Ground-state bootstrap of three planar rotors with chiral coupling

The angles φⱼ have period 2π, and nⱼ = −i ∂/∂φⱼ has no cut-off. H = n₁² + n₂² + n₃² + V, with
  V = cos φ₁ + cos φ₂ + cos φ₃ + 4 sin(φ₁ − φ₂) + 4 sin(φ₂ − φ₃).
Bound the ground energy E₀ on both sides.

Bounds, including derived ones, are rounded outwards (lower ones down, upper ones up). Gaps and growth factors come from the printed numbers.

The ground state is invariant under (φ₁, φ₂, φ₃) → (−φ₃, −φ₂, −φ₁). For an angle θ, write i[H, θ] = 2κm with [θ, m] = i, and V′ = i[m, V]. The stationarity of m sin tθ is the recursion 2κt⟨m cos tθ m⟩ = ⟨V′ sin tθ⟩ − ½κt³⟨cos tθ⟩. For instance, at t = 1:
  θ = φ₁: κ = 1, m = n₁, V′ = −sin φ₁ + 4 cos(φ₁ − φ₂)
    ⟨m cos θ m⟩ = −0.25 − 0.25⟨cos φ₁⟩ + ⟨sin φ₂⟩ + 0.25⟨cos 2φ₁⟩ + ⟨sin(2φ₁ − φ₂)⟩
  θ = φ₁ − φ₂: κ = 2, m = 0.5n₁ − 0.5n₂, V′ = −0.5 sin φ₁ + 0.5 sin φ₂ + 4 cos(φ₁ − φ₂) − 2 cos(φ₂ − φ₃)
    ⟨m cos θ m⟩ = (−⟨cos φ₁⟩ − ⟨cos φ₂⟩ − 4⟨sin(φ₁ − φ₃)⟩ − 4⟨cos(φ₁ − φ₂)⟩ + ⟨cos(2φ₁ − φ₂)⟩ + ⟨cos(φ₁ − 2φ₂)⟩ + 8⟨sin(2φ₁ − 2φ₂)⟩ − 4⟨sin(φ₁ − 2φ₂ + φ₃)⟩)/16
  θ = φ₂: κ = 1, m = n₂, V′ = −sin φ₂ − 4 cos(φ₁ − φ₂) + 4 cos(φ₂ − φ₃)
    ⟨m cos θ m⟩ = −0.25 − ⟨sin φ₁⟩ − 0.25⟨cos φ₂⟩ + ⟨sin φ₃⟩ + 0.25⟨cos 2φ₂⟩ + ⟨sin(φ₁ − 2φ₂)⟩ + ⟨sin(2φ₂ − φ₃)⟩

For a real periodic F, H is the local energy ε = (H exp F)/exp F plus a positive form in the operators ∂ⱼ − ∂ⱼF. Take
  F = −0.2 cos φ₁ − 0.2 cos φ₂ − 0.2 cos φ₃ − 0.7 sin(φ₁ − φ₂) − 0.7 sin(φ₂ − φ₃)
  ∂₁F = 0.2 sin φ₁ − 0.7 cos(φ₁ − φ₂)
  ∂₂F = 0.2 sin φ₂ + 0.7 cos(φ₁ − φ₂) − 0.7 cos(φ₂ − φ₃)
  ∂₃F = 0.2 sin φ₃ + 0.7 cos(φ₂ − φ₃)
  ε = −1.04 + 0.8 cos φ₁ − 0.14 sin φ₁ + 0.8 cos φ₂ + 0.8 cos φ₃ + 0.14 sin φ₃ + 0.02 cos 2φ₁ + 0.49 cos(φ₁ − φ₃) + 2.6 sin(φ₁ − φ₂) + 0.02 cos 2φ₂ + 2.6 sin(φ₂ − φ₃) + 0.02 cos 2φ₃ + 0.14 sin(2φ₁ − φ₂) + 0.14 sin(φ₁ − 2φ₂) + 0.14 sin(2φ₂ − φ₃) + 0.14 sin(φ₂ − 2φ₃) − 0.49 cos(2φ₁ − 2φ₂) + 0.49 cos(φ₁ − 2φ₂ + φ₃) − 0.49 cos(2φ₂ − 2φ₃)
A sum of squares proves ε ≥ −6.4, so E₀ ≥ −6.4.

At level L, an operator O combines products of up to L of V's exponentials, and of up to L − 1 with one nⱼ. Every state has ⟨O†O⟩ ≥ 0, and the ground state is stationary and has ⟨O†[H, O]⟩ ≥ 0 too. The least and greatest ⟨H⟩ that they allow bound E₀, by exactly checked semidefinite duals. The gap is from the lower bound to the best trial energy, relative to the zero-point energy, E₀ − min V ≈ 4.12.

L | operators | lower, from ⟨O†O⟩ alone | lower | upper | gap | seconds
1 | 14 | −5.55 | −5.46 | none | 0.081 | 0.07
2 | 78 | −5.154 | −5.1332 | −4.08 | 0.0018 | 11

Trial states give E₀ ≤ −4.65 (a product state) and E₀ ≤ −5.1259 (all |nⱼ| ≤ 9). With constraints left out at level 2:

restriction | lower | distance from the best trial energy grows by
no exponential multiplies an nⱼ | −5.203 | ×11
no product of two exponentials | −5.166 | ×5.5
no new operator uses φ₁ or φ₃ | −5.143 | ×2.3

The constraints bound other means too. The last two columns are uncertified.

mean of | certified at level 2, with ⟨H⟩ ≤ the trial energy | an optimum of ⟨O†O⟩ ≥ 0 at level 1 | product state
sin(φ₁ − φ₂) | [−0.7411, −0.7348] | −0.74 | −0.68
cos φ₁ | [−0.1788, −0.1732] | −0.17 | −0.22
cos φ₂ | [−0.768, −0.742] | −0.75 | −0.87
n₁² | [0.530, 0.551] | 0.42 | 0.60

O = −0.9 cos φ₁ − sin φ₂ + 0.9 cos φ₃ + 0.1 sin(φ₁ − φ₂) − 0.1 sin(φ₂ − φ₃) has zero mean, ⟨O[H, O]⟩ ≤ 1.662 and ⟨O²⟩ ≥ 1.724, so E₁ − E₀ ≤ 0.965 (diagonalization gives 0.794). The harmonic approximation min V + ½Σω, with min V ≈ −9.246 and ω ≈ 0.98, 2.87, 4.98, gives −4.831, which is provably too high.